Bosons at fillings 1/2, 2 and 4 of the lowest Landau level, with V₀ = 1, V₂ = 0.5 and V₄ = 0.1

Spinless bosons on the infinite plane are confined to the lowest Landau level, with ν particles per flux quantum. A pair with relative angular momentum m costs Vₘ, with V₀ = 1, V₂ = 0.5 and V₄ = 0.1, and all others zero. We bound e, the least energy per particle, in this projected model.

Bounds are rounded outwards: lower ones down, and upper ones (the trial states' energies) up. Gaps and percentages come from the printed numbers.

The guiding centres Rⱼ have a structure factor s = ⟨|Σⱼ exp(ik·Rⱼ)|²⟩/N ≥ 0, averaged over angles and without the mean density's peak. Write x = k² and [f] = ∫s f exp(−x/2) dx. A particle has on average aₘ = 2ν − 2(−1)ᵐ + [Lₘ] ≥ 0 partners of relative angular momentum m, with Laguerre's Lₘ(x). The statistics make aₘ = 0 for odd m. With U = L₀ + 0.5L₂ + 0.1L₄ = 8/5 − (7/5)x + (11/20)x² − (1/15)x³ + (1/240)x⁴, e = ½ΣVₘaₘ = 1.6ν − 1.6 + [U]/2. Since s ≥ 0, any W ≤ U has [W] ≤ [U]. A certificate is a W whose moment the constraints bound from below. Interval arithmetic proves each inequality for all x > 0.

ν = 1/2.
W = −0.568L₁ + 0.126L₂ − 0.207L₃ − 0.028L₅ + 0.004L₇ = −0.673 + 1.049x − 0.691x²/2 + 0.347x³/6 − 0.056x⁵/120 + 0.028x⁶/720 − 0.004x⁷/5040 ≤ U

x | 0.5 | 1 | 2.4 | 4 | 8.8 | 15 | 20.4
U | 1.029 | 0.688 | 0.625 | 1.600 | 11.43 | 90.29 | 358
W | −0.228 | 0.088 | 0.624 | 1.365 | 11.40 | 85.50 | 355

So [W] = 1.85 + 1.346ν + 0.126a₂, and e ≥ −0.8 + 1.2615 = 0.4615.

ν = 2.
W = −0.47L₁ + 0.04L₂ − 0.25L₃ = −0.68 + 1.14x − 0.71x²/2 + 0.25x³/6 ≤ U

x | 0.5 | 1 | 2.1 | 4 | 7 | 11.1 | 15
U | 1.029 | 0.688 | 0.549 | 1.600 | 5.888 | 25.90 | 90.29
W | −0.194 | 0.147 | 0.534 | 0.867 | 4.197 | 25.22 | 77.17

So [W] = 1.52 + 1.36ν + 0.04a₂, and e ≥ 1.6 + 2.12 = 3.72.

ν = 4.
W = −0.43L₁ − 0.28L₃ = −0.71 + 1.27x − 0.84x²/2 + 0.28x³/6 ≤ U

x | 0.5 | 1 | 2 | 4 | 7 | 11.7 | 15
U | 1.029 | 0.688 | 0.533 | 1.600 | 5.888 | 31.81 | 90.29
W | −0.174 | 0.187 | 0.523 | 0.637 | 3.607 | 31.40 | 81.34

So [W] = 1.42 + 1.42ν, and e ≥ 4.8 + 3.55 = 8.35.

From above, a condensate with one vortex in each cell of area 2π has e = νΣU(G²) exp(−G²/2), over all reciprocal vectors. The triangular lattice's first shells, of six each, have G² = 4π/√3 times 1, 3 and 4, where U = 6.478, 479.4 and 1750. The table sums all shells, unrounded, and its rectangular lattice is the best of 93 shapes tried. Laughlin's 1/p state has aₘ = 0 for m < p, so its energy is at most the largest that the constraints then allow.

State | ν = 1/2 | ν = 2 | ν = 4
triangular vortex lattice | 1.35 | 5.39 | 10.77
square vortex lattice | 1.36 | 5.42 | 10.83
rectangular vortex lattice, sides 1 : √7.75 | 1.21 | 4.82 | 9.63
Laughlin fluid | 1.37 (1/2) | – | –
domains of Laughlin's 1/2 and a vortex lattice | – | 5.27 (lattice at ν = 9/4) | –

Optimized lower bounds follow, first from the pair constraints up to a given m, and last with one group of them left out.

Constraints | ν = 1/2 | ν = 2 | ν = 4 | Time
m ≤ 4 | 0.36 | 3.77 | 8.40 | 0.02 s
m ≤ 5 | 0.36 | 3.77 | 8.40 | 0.03 s
m ≤ 7 | 0.46 | 3.91 | 8.58 | 0.04 s
m ≤ 11 | 0.48 | 3.91 | 8.58 | 0.05 s
m ≤ 15 | 0.48 | 3.92 | 8.58 | 0.08 s
m ≤ 19 | 0.48 | 3.92 | 8.58 | 0.08 s
m ≤ 19 without the statistics' zeros | 0 | 1.59 | 4.79 | –
m ≤ 19 without aₘ ≥ 0 | 0.33 | 3.86 | 8.57 | –

With gaps relative to the best trial energy:
At ν = 1/2, 0.48 ≤ e ≤ 1.21 (60%).
At ν = 2, 3.92 ≤ e ≤ 4.82 (19%).
At ν = 4, 8.58 ≤ e ≤ 9.63 (11%).

The first amplitudes at the relaxations' optima are uncertified, and 0 means under 0.0005.

m | 0 | 2 | 4 | 6
ν = 1/2: aₘ with pair constraints | 0.68 | 0 | 2.91 | 6.51
in the best trial state | 1.67 | 0.98 | 2.47 | 3.99
ν = 2: aₘ with pair constraints | 6.48 | 0 | 13.62 | 16.07
in the best trial state | 6.68 | 3.91 | 9.87 | 15.97
ν = 4: aₘ with pair constraints | 14.70 | 0 | 24.80 | 28.32
in the best trial state | 13.36 | 7.83 | 19.74 | 31.95